Ground-state bootstrap of a soft mode with two components

On the whole of ℝ², with ħ = 1, H = ½(p_x² + p_y²) + V and
  V = −(x² + y²) + 0.5(x² + y²)² − 0.5x²y² − x.
Bound the ground energy E₀ on both sides.

Bounds, including derived ones, are rounded outwards (lower ones down, upper ones up). Widths, growth factors and percentages come from the printed numbers, and keep two significant digits.

Expanded, V = 0.5x⁴ + 0.5x²y² + 0.5y⁴ − x² − y² − x. The ground state is invariant under y → −y. The partial derivatives of V are
  V_x = 2x³ + xy² − 2x − 1
  V_y = x²y + 2y³ − 2y
Stationarity, ⟨[H, O]⟩ = 0, gives
  O = xp_x: ⟨p_x²⟩ = 2⟨x⁴⟩ + ⟨x²y²⟩ − 2⟨x²⟩ − ⟨x⟩
  O = yp_y: ⟨p_y²⟩ = ⟨x²y²⟩ + 2⟨y⁴⟩ − 2⟨y²⟩
  O = p_x: 2⟨x³⟩ + ⟨xy²⟩ − 2⟨x⟩ − 1 = 0
So E₀ = ⟨ε⟩, with ε = 1.5x⁴ + 1.5x²y² + 1.5y⁴ − 2x² − 2y² − 1.5x.

Every state has ⟨O†O⟩ ≥ 0, and the ground state also has ⟨O†[H, O]⟩ ≥ 0, as O cannot lower its energy. For O = ∂_x + W, with a polynomial W, these are ⟨P⟩ ≥ 0 and ⟨N⟩ ≥ 0, where
  P = xV_x + W² − W_x, N = ½V_xx − 2WV_x + 0.5|∇W|², and likewise in the other variables.

From below:
  O = ∂_x − 1.1 + 0.2x + 0.9x² + 0.4y²: P₁ = 2.81x⁴ + 1.72x²y² + 0.16y⁴ + 0.36x³ + 0.16xy² − 3.94x² − 0.88y² − 3.24x + 1.01
  O = ∂_y + 0.6y: P₂ = x²y² + 2y⁴ − 1.64y² − 0.6
  ε − 0.5P₁ − 0.5P₂ = 0.095x⁴ + 0.14x²y² + 0.42y⁴ − 0.18x³ − 0.08xy² − 0.03x² − 0.74y² + 0.12x − 0.205
This equals −0.55 + vᵀGv, where the positive pivots of G's Gaussian elimination show that it is a sum of squares:
  v = (y², x², x, 1), G = [0.42, 0.07, −0.04, −0.37; 0.07, 0.095, −0.09, −0.08; −0.04, −0.09, 0.13, 0.06; −0.37, −0.08, 0.06, 0.345], pivots ≈ 0.42, 0.083, 0.043, 0.014
Hence E₀ ≥ −0.55.

From above:
  O = ∂_x + 1.8x: N₃ = −7.2x⁴ − 3.6x²y² + 10.2x² + 0.5y² + 3.6x + 0.62
  O = ∂_y + 1.4y: N₄ = −2.8x²y² − 5.6y⁴ + 0.5x² + 8.6y² − 0.02
  −ε − 0.33N₃ − 0.31N₄ − 0.57V_x = 0.876x⁴ + 0.556x²y² + 0.236y⁴ − 1.14x³ − 0.57xy² − 1.521x² − 0.831y² + 1.452x + 0.3716
This equals −0.86 + vᵀGv:
  v = (y², x², x, 1), G = [0.236, 0.278, −0.285, −0.4155; 0.278, 0.876, −0.57, −1; −0.285, −0.57, 0.479, 0.726; −0.4155, −1, 0.726, 1.2316], pivots ≈ 0.24, 0.55, 0.035, 0.024
Hence E₀ ≤ 0.86.

Give weight 1 to x and y and weight 2 to each momentum. Both conditions, for all O up to a total weight, and stationarity, for products of two such O, form a semidefinite program in the moments. Its least and greatest ⟨H⟩ bound E₀, and its duals are checked exactly. The width between the bounds is relative to the zero-point energy, E₀ − min V ≈ 1.49.

constraints | free moments | lower | upper | width | seconds
⟨V⟩ with position moments only | 8 | −1.6572 | none | — | 0.02
weight 2, without ⟨O†[H, O]⟩ ≥ 0 | 7 | −0.50 | none | — | 0.03
weight 2 (8 operators) | 10 | −0.50 | 0.65 | 0.77 | 0.05
weight 3 (16 operators) | 20 | −0.180 | −0.074 | 0.071 | 0.07
weight 4 (30 operators) | 30 | −0.16546 | −0.1609 | 0.0031 | 0.2
weight 5 (50 operators) | 48 | −0.16527408 | −0.165259 | 1.0×10⁻⁵ | 0.6
weight 6 (80 operators) | 65 | −0.16527331 | −0.16527319 | 8.1×10⁻⁸ | 2

Trial states give E₀ ≤ −0.154 (Hartree product) and E₀ ≤ −0.16527329 (44 oscillator states a variable). The bootstrap's upper bound passes the first at weight 4.

With constraints left out at weight 4, each bound's distance from the opposite end of the best interval, [−0.16527331, −0.16527329], grows by the factor in brackets:

restriction | lower | upper
momenta appear in no product | −0.190 (×130) | 0.60 (×170)
no O above weight 2 mixes variables | −0.1724 (×38) | −0.131 (×7.8)
⟨O†[H, O]⟩ ≥ 0 only to weight 3, stationarity kept | −0.177 (×63) | −0.082 (×19)
no O of weight 4 acts on x | −0.1748 (×51) | −0.115 (×11)
no O of weight 4 acts on y | −0.1714 (×33) | −0.102 (×14)

The same constraints bound other means. The further columns are uncertified.

mean of | certified at weight 4 | a loose optimum at weight 2, without ⟨O†[H, O]⟩ ≥ 0 | Hartree product state
x | [0.7688, 0.7765] | 0.47 | 0.77
x² | [0.9070, 0.9127] | 0.70 | 0.90
y² | [0.4675, 0.4730] | 0.83 | 0.46
x²y² | [0.3816, 0.3876] | 0.58 | 0.42
x⁴ | [1.545, 1.560] | 0.91 | 1.52
p_x² | [0.892, 0.904] | 0.53 | 0.89

The variance of y is at least 0.467, so the dipole sum rule makes its polarizability at least 4 × 0.467² ≥ 0.872. A Gaussian with variances 0.26 and 0.42, centred at (0.8, 0), gives E₀ ≤ −0.0826, above the best upper bound by 5.5% of the zero-point energy. The harmonic approximation min V + ½Σω, with min V ≈ −1.657 and ω ≈ 1.05, 2.51, gives 0.123, which is provably too high.